A donor with mass ratio 5, m = 2: finding a lower bound with a short, complete proof

An electron moves at distance r from a charge 1 fixed at the origin, and at distance ρ from the z axis. Its mass is 5 along z and 1 across, so throughout, the z terms of ∇² and of products of gradients are divided by 5. E is the lowest level with angular momentum 2 about the z axis. In the crystal's effective atomic units
  H = −∇²/2 + V, with V = −1/r.
A large variational calculation gives a computed E, which guides the searches but is not used in the proofs. The task is to prove a lower bound without a basis set, and to find an upper bound.

The configurations are 0 ≤ ρ ≤ r. The lowest state is unique and has no nodes beyond those that its symmetry forces, so it is χ times a function of r and ρ, where χ = (x + iy)². As ∇²χ = 0, ∇²(χf) = χΔf, where Δf = ∇²f + 2∇χ·∇f/χ. Then
  |∇r|² = 1/5 + 4ρ²/(5r²), |∇ρ|² = 1, ∇r·∇ρ = ρ/r, Δr = 6/r − 4ρ²/(5r³), Δρ = 5/ρ.

The local energy of φ = χ exp(−S) is
  W = Hφ/φ = V + ΔS/2 − |∇S|²/2.
For any state ψ of this form, integration by parts gives ⟨ψ|H − W|ψ⟩ = ∫|∇ψ − ψ∇φ/φ|²/2 ≥ 0, so E ≥ inf W (Barta's inequality). Here S must be finite inside the region. It may have cusps, but no kink across a surface, which would add a delta function to W. To be checked by hand, the proof must be short, so allow at most 15 terms in the numerator of W minus a constant, as one fraction in r and ρ. Limits are for ε → 0⁺. Proved bounds are rounded outwards, the window comes from the printed bounds, and its percentage is rounded up.

A beam search adds simple terms to S one at a time, within that limit, with constants sized from the variational calculation. At each step it keeps up to three forms of S, judged by their gap to the computed E and the length of the numerator, and in all it tries about 30. The steps below retrace the winning form, and show in hindsight that all but the last fall short of the final bound. Each new term is compared with others that are picked afterwards, from those that do clearly worse, or from the best few of those that are too long for the search.

Start with S = αr, for which
  W = (3α − 1)/r − 2αρ²/(5r³) − α²/10 − 2α²ρ²/(5r²).
A search over simple configurations finds a few that bound inf W from above.
  At r = ε, ρ = ε (at the origin, perpendicular to the axis), εW tends to C₁ = 13α/5 − 1, which must not be negative.
  At r = 1/ε, ρ = 1/ε (far away, perpendicular to the axis), W tends to W₁ = −α²/2.
So inf W ≤ W₁ + C₁/7 = −α²/2 + 13α/35 − 1/7 = −181/2450 − (35α − 13)²/2450. Whatever the coefficients, that is at most −0.0738.

Some candidates for a term βf, with all the coefficients optimized (computed):
  f | terms in the numerator | best β | inf W
  rρ²/(20 + r) | 20 | no gain (meaning under about 1% of what is left to gain)
  ρ⁴/(5 + r)² | 30 | no gain
  ρ²/r | 7 | −0.048 | −0.0726
Another candidate within the limit, ρ³/r², does better at this step. But the winning form has f = ρ²/r, for which Δf = 12/r − 48ρ²/(5r³) + 12ρ⁴/(5r⁵), so that S = αr + βρ²/r.
The optimum has α ≈ 0.429 and β ≈ −0.0476. To leave room to round the coefficients, aim for E ≥ −0.073.

Round the coefficients to fractions one at a time, optimizing the rest again. Repeat with larger denominators, and keep the shortest proof found. With S = 43r/100 − 6ρ²/(125r),
  ∂S/∂r = 43/100 + 6ρ²/(125r²)
  ∂S/∂ρ = −12ρ/(125r)
  ΔS = 501/(250r) + 73ρ²/(625r³) − 72ρ⁴/(625r⁵)
Multiply W + 0.073 by D = 2500000r⁶, which is positive, one part at a time:
  D(V + 0.073) = 182500r⁶ − 2500000r⁵
  DΔS/2 = 2505000r⁵ + 146000r³ρ² − 144000rρ⁴
  D|∇S|²/2 = (215r² + 24ρ²)²(r² + 4ρ²) − 480r²ρ²(215r² + 24ρ²) + 11520r⁴ρ²
    = 46225r⁶ + 103540r⁴ρ² + 30336r²ρ⁴ + 2304ρ⁶
  N = D(W + 0.073) = 5000r⁵ + 146000r³ρ² − 144000rρ⁴ + 136275r⁶ − 103540r⁴ρ² − 30336r²ρ⁴ − 2304ρ⁶
Take out factors that can't be negative in any configuration:
  N = 4(36000rρ² + 34045r⁴ + 8160r²ρ² + 576ρ⁴)(r² − ρ²) + 5000r⁵ + 2000r³ρ² + 95r⁶
In the final forms, every term is a product of squares and of factors that are nonnegative in the allowed ranges, so W ≥ −0.073 everywhere, and E ≥ −0.073.

For an upper bound, try ψ = χP exp(−S), with S = αr and P a polynomial. With the parameters optimized (computed), a constant polynomial gives −0.06272. Add up to three more terms, one at a time, for as long as each closes at least 5% of the gap to the computed E and leaves the working short.
For the first of them, eight candidates are tried. The best, and a few of those that do clearly worse, would give:
  ρ⁴: −0.06321
  r² − ρ²: −0.06484
  r²: −0.06272
  r⁴: −0.06272
  r: −0.06272
Keep r² − ρ².
The other seven are tried for the next term, and are listed in the same way:
  r²: −0.06558
  r: −0.06539
  r⁴: −0.06500
Keep r².
The other six are tried for the next term, and are listed in the same way:
  rρ²: −0.06560
  r³: −0.06560
  r: −0.06563
  ρ⁴: −0.06558
Keep r.

Take S = 9r/19 and P = 192 − 7(r² − ρ²) + 2r² + 12r. By the variational principle E ≤ ⟨WP² + |∇P|²/2⟩/⟨P²⟩, where ⟨X⟩ is the mean of X with weight |χ|² exp(−2S). Here
  W = V + ΔS/2 − |∇S|²/2 = 8/(19r) − 18ρ²/(95r³) − 81/3610 − 162ρ²/(1805r²)
  P² = 36864 + 4608r − 1776r² + 2688ρ² − 120r³ + 168rρ² + 25r⁴ − 70r²ρ² + 49ρ⁴
  |∇P|²/2 = 72/5 + 288ρ²/(5r²) − 24r + 72ρ²/r + 10r² − 2ρ²
Averaged over directions with weight |χ|², ρ² → 6r²/7, ρ⁴ → 16r⁴/21 and ρ⁶ → 160r⁶/231. The radial integral has the weight r⁶, with r from 0 to ∞. Every integrand is then a polynomial times an exponential, and ∫rⁿ exp(−kr) = n!/kⁿ⁺¹.
With the exact means, ⟨P²⟩ ≈ 132680 and ⟨WP² + |∇P|²/2⟩ ≈ −8705.9, which proves E ≤ −0.06561.

Together, −0.073 ≤ E ≤ −0.06561, a window of 0.00739. The continuum for this symmetry starts at 0, so the state is bound, and the window is at most 12% of its binding energy.